Ground-space overlaps and the gap of a qutrit chain with a matrix-product ground state

On an infinite chain with the states |0⟩, |1⟩, |2⟩, Ω has amplitudes ⋯A(s₁)A(s₂)⋯, where
A(0) = [[2,2], [1,−1]]
A(1) = [[2,−2], [2,−1]]
A(2) = [[1,1], [−1,−2]]
In H = Σhᵢ, each h projects 2 adjacent sites on the kernel of their density matrix in Ω. Bound the bulk gap Δ.

All bounds are rounded outwards (lower ones down, upper ones up). Percentages come from the printed bounds.

The entries of A(s₁)A(s₂) give the 2-site states that occur in Ω:
(1,1): 6|00⟩ + 8|01⟩ + 2|10⟩ + 4|12⟩ + 3|20⟩ + 4|21⟩
(1,2): 2|00⟩ − 6|01⟩ − 2|02⟩ + 6|10⟩ − 2|11⟩ + 6|12⟩ + |20⟩ − 3|21⟩ − |22⟩
(2,1): |00⟩ + 2|02⟩ + 3|10⟩ + 2|11⟩ + 3|12⟩ − 4|20⟩ − 6|21⟩ + |22⟩
(2,2): 3|00⟩ − |01⟩ + 3|02⟩ + 5|10⟩ − 3|11⟩ + 4|12⟩ + 4|21⟩ + 3|22⟩
They span 4 of 9 dimensions. Products of length 2 span all 2×2 matrices and 3 sites have exactly 4 zero-energy states. So on any longer stretch those differ only by their end indices, and Ω is the infinite chain's only one.

Lower bounds. Let εₘ be the least nonzero level of m consecutive terms with open ends. Terms more than 1 apart commute, so their products are ≥ 0, and ‖h‖ ≤ 1. Squaring the block and adding its translates, as Knabe did, then gives Δ ≥ (mεₘ − 1)/(m − 1), which no length below makes positive. A semidefinite program also finds a γ for which H² − γH splits into positive m-term pieces and positive distant products, so Δ ≥ γ.
m | largest matrix | εₘ ≥ | unknowns in the program | γ | seconds
2 | 27 | 0.1121 | 15 | fails (≈ −0.21) | <0.01
3 | 81 | 0.0977 | 276 | 0.00400 | 0.09
4 | 243 | 0.0695 | 3003 | 0.0211 | 9
5 | 729 | 0.0615 | – | not run | 0.5

The transfer map E(X) = ΣA(s)XA(s)ᵀ is [[9,1,1,9], [5,−6,−3,−2], [5,−3,−6,−2], [6,−1,−1,6]] on X₁₁,X₁₂,X₂₁,X₂₂. From (x + 3)(x − 15)(x² + 9x − 14) = 0 its top eigenvalue is λ = 15, with left eigenvector L = diag(1, 1) and right R = [[212,33], [33,134]]. The next in modulus is −10.352, so the correlation length is 2.70.

Inner products of n-site ground states are entries of Eⁿ:
E²: [[145,−9,−9,131], [−12,52,43,51], [−12,43,52,51], [80,9,9,94]]
E³: [[2001,95,95,2127], [673,−504,−477,8], [673,−477,−504,8], [1374,−95,−95,1248]]
E⁴: [[31721,−981,−981,30391], [1200,5120,5039,8067], [1200,5039,5120,8067], [18904,981,981,20234]]
They fix δ = ‖G_XY G_YZ − G_XYZ‖, where G projects on the zero-energy states of adjacent stretches X, Y, Z. Following Fannes, Nachtergaele and Werner, cover the chain by blocks XY of m terms, s = |X| = |Z| sites apart. Each is at least εₘ(1 − G), and those projectors add up to an operator with gap at least 1 − 2δ. Averaging over the s placements gives Δ ≥ (s/m)εₘ(1 − 2δ):
2+1+2 sites: δ ≤ 0.874, no bound
2+2+2 sites: δ ≤ 0.475, Δ ≥ (2/3)·0.0977·0.05 ≥ 0.00325
3+2+3 sites: δ ≤ 0.524, no bound
3+3+3 sites: δ ≤ 0.372, Δ ≥ (3/5)·0.0615·0.256 ≥ 0.00944
Nachtergaele's martingale method instead sorts an excitation by the leftmost site Z at which it leaves the ground space. If YZ has n sites and m terms, X is infinite and δ√n < 1, then Δ ≥ εₘ(1 − δ√n)²/m:
∞+2+1 sites: δ ≤ 0.423, δ√3 ≤ 0.733, Δ ≥ 0.1121·0.267²/2 ≥ 0.00399
∞+3+1 sites: δ ≤ 0.312, δ√4 ≤ 0.624, Δ ≥ 0.0977·0.376²/3 ≥ 0.00460
∞+4+1 sites: δ ≤ 0.197, δ√5 ≤ 0.441, Δ ≥ 0.0695·0.559²/4 ≥ 0.00542
∞+5+1 sites: δ ≤ 0.142, δ√6 ≤ 0.348, Δ ≥ 0.0615·0.652²/5 ≥ 0.00522

One site has density matrix [[1928,771,847], [771,1970,−99], [847,−99,1292]]/5190. A single mode Σₓe^(ikx)(Oₓ − ⟨O⟩)Ω is orthogonal to Ω, so Δ is at most its energy f/S, where f and S are the Fourier sums over all x of ⟨O₀†HOₓ⟩ and of the connected Cₓ = ⟨O₀†Oₓ⟩. Cₓ and S come from unrounded values:
O | ⟨O⟩ | C₀, C₁, C₂ | f | k | S | Δ ≤
|0⟩⟨0| | 0.371 | 0.233, −0.00215, 0.0181 | 0.2871 + 0.05539 cos k | π | 0.3456 | 0.671
|0⟩⟨1| | 0.149 | 0.358, −0.0351, 0.0225 | 0.468 − 0.000370 cos k | π | 0.578 | 0.811
|0⟩⟨2| | 0.163 | 0.222, −0.0595, 0.0278 | 0.190 − 0.0340 cos k | π | 0.503 | 0.446
|1⟩⟨0| | 0.149 | 0.349, −0.0351, 0.0225 | 0.3844 + 0.02877 cos k | π | 0.5699 | 0.625
|1⟩⟨1| | 197/519 | 0.235, −0.116, 0.0775 | 0.150 − 0.00228 cos k | π | 0.969 | 0.158
|1⟩⟨2| | −33/1730 | 0.249, −0.00925, 0.000944 | 0.372 − 0.0104 cos k | π | 0.274 | 1.40
|2⟩⟨0| | 0.163 | 0.345, −0.0595, 0.0278 | 0.3194 − 0.0007371 cos k | π | 0.6252 | 0.513
|2⟩⟨1| | −33/1730 | 0.379, −0.00925, 0.000944 | 0.516 − 0.0344 cos k | 0 | 0.361 | 1.34
|2⟩⟨2| | 0.249 | 0.187, −0.0395, 0.0224 | 0.1784 − 0.01683 cos k | π | 0.4133 | 0.473
Optimizing a plane wave of one tensor that replaces the A's on 1, 2, 3, 4, 5 sites (8, 24, 72, 216, 648 parameters, 2 s) gives Δ ≤ 0.0277, 0.0233, 0.0230, 0.0230, 0.0230 at k = π.

So 0.0211 ≤ Δ ≤ 0.0230, a width of 8.3% of the upper bound. Overlapping blocks reach 41% of the upper bound, and the martingale method 24%.